The best order of 6 unequal inverse-square repellers in a linear harmonic trap

6 classical particles move on the x axis: 2 of kind A (charge q = 1, trap energy 0.5x²), 1 of kind B (charge q = 1, trap energy 0.5x² − 0.5x), 1 of kind C (charge q = 2, trap energy x² − x) and 2 of kind D (charge q = 2, trap energy x² − 0.4x). A pair at distance r adds qq′/r². Find the order in the ground state, and enclose its energy E₀.

Bounds, including the cost of other orders, are rounded outwards (lower ones down, upper ones up), and the closest rival's energy down and its slack up. Percentages come from the printed bounds.

In a fixed order each pair energy is convex in x′ − x, so it lies above its tangent at trial positions, a constant force 2qq′/r³. The particles then decouple. With G the net force on one from the others and the linear term, minimizing kx²/2 − Gx, where k = q, gives E ≥ E_trial − Σ (kx − G)²/(2k) for that whole order. Take AADDCB at −2.67, −1.68, −0.61, 0.58, 1.83, 3.05. For each later particle, a row gives the distance, the pair energy and the force on that particle.
A₁ | 0.99, 1.0203, 2.061 | 2.06, 0.4713, 0.458 | 3.25, 0.1893, 0.117 | 4.5, 0.0988, 0.044 | 5.72, 0.0306, 0.011
A₂ | 1.07, 1.7469, 3.265 | 2.26, 0.3916, 0.347 | 3.51, 0.1623, 0.092 | 4.73, 0.0447, 0.019
D₃ | 1.19, 2.8247, 4.747 | 2.44, 0.6719, 0.551 | 3.66, 0.1493, 0.082
D₄ | 1.25, 2.56, 4.096 | 2.47, 0.3278, 0.265
C₅ | 1.22, 1.3437, 2.203
particle | G | kx | slack
A₁ | −2.691 | −2.67 | 0.00022
A₂ | −1.662 | −1.68 | 0.00016
D₃ | −1.257 | −1.22 | 0.00034
D₄ | 1.25 | 1.16 | 0.0020
C₅ | 3.58 | 3.66 | 0.0016
B₆ | 3.08 | 3.05 | 0.00045
The rows' pair energies sum to 1.8103 + 2.3455 + 3.6459 + 2.8878 + 1.3437, and the trap adds 10.3413. The minimum for AADDCB is therefore in [22.3697, 22.3745].

trial for AADDCB | lower | upper | gap/E₀
equal spacing 1.1 from −2.65, matched to the equilibrium | 19.9 | 22.8 | 13%
equilibrium rounded to 0.1 | 21.95 | 22.41 | 2.1%
equilibrium rounded to 0.01 | 22.3697 | 22.3745 | 0.021%
equilibrium rounded to 0.001 | 22.374123 | 22.374164 | 0.00018%

The closest rival, ADADCB, taken at −2.58, −1.37, −0.37, 0.61, 1.85, 3.07, has the unbalanced forces −0.044, 0.082, −0.109, 0.119, −0.056, 0.007, so it can't go below its energy less its slack, 22.956 − 0.013 = 22.943. Certifying all 180 orders at their equilibria, in interval arithmetic, took 0.3 s. The table has the lowest 14 and the highest two.
rank | order | spacings | E, at least
1 | AADDCB | 0.99, 1.07, 1.19, 1.25, 1.22 | 22.374160
2 | ADADCB | 1.22, 1.00, 0.98, 1.24, 1.22 | 22.955
3 | AADDBC | 0.99, 1.07, 1.18, 1.02, 1.08 | 22.964
4 | AADCDB | 0.99, 1.07, 1.20, 1.20, 1.23 | 23.107
5 | ADDACB | 1.23, 1.21, 0.97, 1.02, 1.21 | 23.174
6 | ADDCAB | 1.23, 1.22, 1.19, 1.03, 1.00 | 23.54
7 | AADBDC | 0.99, 1.06, 0.98, 0.97, 1.31 | 23.55
8 | ADADBC | 1.21, 0.99, 0.98, 1.01, 1.08 | 23.55
9 | ADACDB | 1.22, 1.00, 0.99, 1.19, 1.23 | 23.68
10 | AACDDB | 1.00, 1.08, 1.16, 1.21, 1.23 | 23.81
11 | AABDDC | 0.97, 0.86, 0.97, 1.18, 1.32 | 23.82
12 | ADDABC | 1.22, 1.20, 0.96, 0.82, 1.06 | 23.84
13 | DAADCB | 1.04, 0.80, 0.97, 1.23, 1.22 | 23.96
14 | ADDCBA | 1.23, 1.22, 1.19, 1.04, 0.94 | 24.02
179 | CDBAAD | 1.23, 0.93, 0.74, 0.77, 1.03 | 28.93
180 | CBDAAD | 1.02, 0.94, 0.91, 0.78, 1.03 | 29.00
The first equilibrium's energy is at most 22.374161. So 22.374160 ≤ E₀ ≤ 22.374161, and the ground state is AADDCB. Any other order costs at least 0.58 more, about 2.6% of E₀.